16 particles with the Coulomb repulsion 1/r in a periodic 2D cell

16 identical classical particles lie in a periodic cell of area 16, which is a 1 : 3 rectangle. They and their images interact by v(r) = 1/r, in a uniform neutralizing background. Enclose e₀, the least value of the energy per particle e.

Bounds, including those on the frustration, are rounded outwards (lower ones down, upper ones up). Gaps come from the printed bounds.

The edges are 2.309, 6.928, and the wave exp(2πik·x) with indices (n₁ n₂) has k² = q/48, where q = 9n₁² + n₂². Take Ewald's split v = s + w with s = erfc(√π r)/r, and let a hat denote the Fourier transform. Then e = b + ½ Σ s(r) + ½ Σ m ŵ(k). The first sum is over a particle's partners and images, averaged over particles, and the second over k ≠ 0, with m = |Σ exp(2πik·x)|²/256. The constant is b = [−ŝ(0) − w(0)]/2 = −2. Both sums are nonnegative, and a particle's own images give 3.07×10⁻⁹, so e₀ ≥ −2.0000.

A Bravais lattice fits if its reciprocal basis has integer indices with determinant ±16. The best found are:
basis | q | first three r (partners) | ½ Σ s | ½ Σ m ŵ | e, at most
(2 4) (2 −4) | 52, 52 | 1.041 (4), 1.155 (2), 1.732 (2) | 0.0207493332 | 0.0207493332 | −1.958501333
(2 3) (2 −5) | 45, 61 | 0.968 (2), 1.127 (2), 1.155 (2) | 0.02321 | 0.02321 | −1.95358
(1 6) (2 −4) | 45, 52 | 0.968 (2), 1.041 (2), 1.331 (2) | 0.025193 | 0.025193 | −1.94961
(2 2) (0 8) | 40, 64 | 0.913 (2), 1.155 (2), 1.225 (2) | 0.0293 | 0.0293 | −1.9414
None of 304 numerical descents beats the first.

Following Delsarte and Yudin, move a function g(x) = Σ g_k cos(2πk·x)/16 from the first sum to the second. Both stay nonnegative if g lies below s summed over images and g_k ≥ −ŵ(k), and the bound rises by [g₀ − g(0)]/2. Linear programs find g, and Taylor bounds on boxes prove the inequality. Gaps are relative to the 0.0415 between b and the upper bound. Unused waves have g_k = 0, so their ½ Σ m ŵ is dropped, which is listed for the best trial on the same scale. The relaxed (dual) optimum can give an unused wave an impossible m ≤ −0.002, and the first with k² < 5.5 is named.
q up to | waves | lower bound | gap | dropped | violated | seconds
16 | 18 | −1.9953 | 89% | 50% | m(1 3) = −0.67 | 0.3
25 | 28 | −1.9833 | 60% | 50% | m(1 5) = −0.50 | 0.4
52 | 58 | −1.96749 | 22% | 7.9% | m(1 8) = −0.10 | 0.5
106 | 114 | −1.95851109 | 0.024% | under 0.1% | – | 1.2 (second of two passes)
160 | 172 | −1.95850282 | 0.0036% | under 0.1% | – | 0.5
241 | 256 | −1.958501385 | 0.00013% | under 0.1% | – | 0.3 (second of two passes)
So −1.958501385 ≤ e₀ ≤ −1.958501333. The smallest gaps also reflect the solver's tolerance, which tightens from row to row.

Some waves of the best certificate, with m averaged over those related by symmetry (uncertified; 0 means zero within the solvers' tolerance):
indices | number | q | k | ŵ | ŵ + g_k | m, relaxed | m, trial
(0 1) | 2 | 1 | 0.144 | 4.97 | 5.04 | 0 | 0
(0 2) | 2 | 4 | 0.289 | 1.63 | 1.67 | 0 | 0
(0 3) | 2 | 9 | 0.433 | 0.641 | 0.660 | 0 | 0
(0 5) | 2 | 25 | 0.722 | 0.0976 | 0.0806 | 0 | 0
(1 4) | 4 | 25 | 0.722 | 0.0976 | 0.0752 | 0 | 0
(1 5) | 4 | 34 | 0.842 | 0.0415 | 0.0187 | 0 | 0
(0 6) | 2 | 36 | 0.866 | 0.0346 | 0.0168 | 0 | 0
(2 0) | 2 | 36 | 0.866 | 0.0346 | 0.00506 | 0 | 0
(2 1) | 4 | 37 | 0.878 | 0.0316 | 0.0039 | 0 | 0
(2 2) | 4 | 40 | 0.913 | 0.0242 | 0.0022 | 0 | 0
(1 6) | 4 | 45 | 0.968 | 0.0157 | 0.00014 | 0 | 0
(2 3) | 4 | 45 | 0.968 | 0.0157 | 6.0×10⁻⁶ | 0 | 0
(0 7) | 2 | 49 | 1.010 | 0.0112 | 9.1×10⁻⁶ | 0 | 0
(2 4) | 4 | 52 | 1.041 | 0.00872 | 0 | 1 | 1
(1 7) | 4 | 58 | 1.099 | 0.00533 | 1.1×10⁻⁵ | 0 | 0
(2 5) | 4 | 61 | 1.127 | 0.00418 | 6.9×10⁻⁶ | 0 | 0
(0 8) | 2 | 64 | 1.155 | 0.00329 | 0 | 1 | 1
(2 6) | 4 | 72 | 1.225 | 0.00175 | 0.0015 | 0 | 0
(1 8) | 4 | 73 | 1.233 | 0.00162 | 0.0034 | 0 | 0
(0 9) | 2 | 81 | 1.299 | 0.000869 | 1.3×10⁻⁵ | 0 | 0

The infinite triangular crystal has e = −1.960515789. This cell provably frustrates it, by between 0.00201 and 0.00202 per particle.